Five protons in the 0h11/2 shell with an attraction in J = 6 pairs alone: bounds on the lowest I = 21/2 level

Five protons occupy one j = 11/2 orbit, a finite basis of 12 states. In MeV,
H = −n₆,
where n_J counts the pairs of angular momentum J = 0, 2, …, 10. The lowest level thus has as many J = 6 pairs as its quantum numbers permit. Bound E, the lowest of the three levels with total spin I = 21/2.

Bounds are rounded outwards (lower ones down, upper ones up), and the certificate's collected terms down. Gaps and percentages come from the printed numbers.

⟨H⟩ depends only on the mean n_J ≥ 0, so minimizing it under any conditions that every state obeys bounds E from below. There are 5·4/2 = 10 pairs, so E ≥ 10·(−1) = −10. Written as a sum over pairs, I² fixes X = 6 n₂ + 20 n₄ + 42 n₆ + 72 n₈ + 110 n₁₀ at I(I + 1) + 5·3·j(j + 1) = 483/4 + 2145/4 = 657. These sum rules give −6.52, at n₆ = 443/68 and n₁₀ = 237/68.

The square of the rank-k multipole operator (k = 2, …, 11) can't be negative. Recoupled into pairs, it is G_k = 5 + 2 Σ R_k(J) n_J ≥ 0, with R_k(J) = −12{11/2 11/2 J; 11/2 11/2 k} (a 6j symbol). With v particles unpaired (the seniority), the quasi-spin Casimir gives n₀ = (5 − v)(9 − v)/24. The levels divide into 1 with v = 3 and 2 with v = 5, so n₀ ≤ 1/2.

Of these 11 inequalities the minimum violates two. Each step imposes the violated one that raises the bound most. Bounds come from the unrounded minima.
1. G₅ = 5 − (14586 n₀ − 102 n₂ − 5695 n₄ + 4953 n₆ − 2445 n₈ + 4851 n₁₀)/7293 is −1.74 there. Imposing G₅ ≥ 0 gives E ≥ −5.55, at n₆ ≈ 5.55, n₈ ≈ 1.73 and n₁₀ ≈ 2.72. In its place, G₉ (which was −0.072) would give −6.46.
Now all 11 hold. For a certificate, subtract the conditions with rounded multipliers, collect terms, and give all 10 pairs the lowest coefficient:
H ≥ H − 0.5543 G₅ − 0.01459 (X − 657)
≥ 6.8141 + 1.1086 n₀ − 0.0953 n₂ − 0.7247 n₄ − 1.2364 n₆ − 1.2364 n₈ − 1.2363 n₁₀
≥ 6.8141 − 10·1.2364 ≥ −5.55.
Leaving out one group at a time, the linear program falls to −6.52 without the odd-rank G_k, and can spare seniority or the even-rank G_k.

Trial states in this sector bound E from above. The one of seniority 3, with n_J ≈ 0.50, 0.21, 1.89, 1.56, 2.35, 3.48, gives E ≤ −1.56. One of greatest G₂, with n_J ≈ 0.26, 0.50, 2.16, 1.36, 1.96, 3.75, gives E ≤ −1.35. The best I = 21/2 vector in 13 determinants (10 ms), with n_J ≈ 5×10⁻⁵, 1.07, 0.91, 2.72, 1.71, 3.59, gives E ≤ −2.71. The best vector's excess of 2.84 MeV over −5.55 comes from the certificate's terms (multiplier times value in the unrounded state), led by 1.1411·1.07 for n₂ (43%), 0.5543·2.07 for G₅ (40%) and 0.5117·0.914 for n₄ (16%). The other 1% is rounding.

For O of the form a†a†a† (T1) or a†a†a (T2), the three-body terms of O†O + OO† ≥ 0 cancel, which leaves 28 matrix conditions on the n_J, of size ≤ 6. Step 1 violates 13, above all T2 at rank 7/2. That one implies −123 n₀ + 193 n₂ + 134 n₄ − 59 n₆ + 54 n₈ − 20 n₁₀ ≥ 0, where step 1 has −288, and this cut alone gives −3.96. With all 28, a minimum (uncertified) has n_J ≈ 0.00, 0.52, 0.57, 3.80, 2.09, 3.03.
conditions | E ≥ | gap | time
sum rules | −6.52 | 515% | <1 ms
linear program | −5.55 | 384% | <1 ms
+ T1 | −4.57 | 251% | 20 ms
+ T2 | −3.80 | 147% | 50 ms
Gaps to the upper bound are shares of the 0.74 MeV of binding below −1.97, the mean energy of all states. So −3.80 ≤ E ≤ −2.71 MeV, with the lower bound from the T2 row, whose own certificate isn't printed.

Nearby spins have these numbers of levels, two lower bounds and upper bound.
I | levels | linear program | + T1, T2 | E ≤
13/2 | 4 | −6.34 | −4.59 | −3.83
15/2 | 5 | −6.23 | −4.43 | −3.15
17/2 | 4 | −6.09 | −4.24 | −3.80
19/2 | 4 | −5.85 | −4.03 | −2.86
21/2 | 3 | −5.55 | −3.80 | −2.71
23/2 | 3 | −5.22 | −3.55 | −2.63
25/2 | 2 | −4.85 | −3.27 | −2.83
27/2 | 2 | −4.46 | −2.96 | −1.45
A further trial vector, of unrestricted spin, puts the ground state at or below −4.07. Run on all 17 possible spins, listed or not, the linear program leaves I ≤ 27/2 for it, the least bound among the rest being −4.04 at I = 29/2. Adding T1 and T2 leaves I ≤ 17/2, the least bound among the rest being −4.04 at I = 29/2, where only the linear program was run.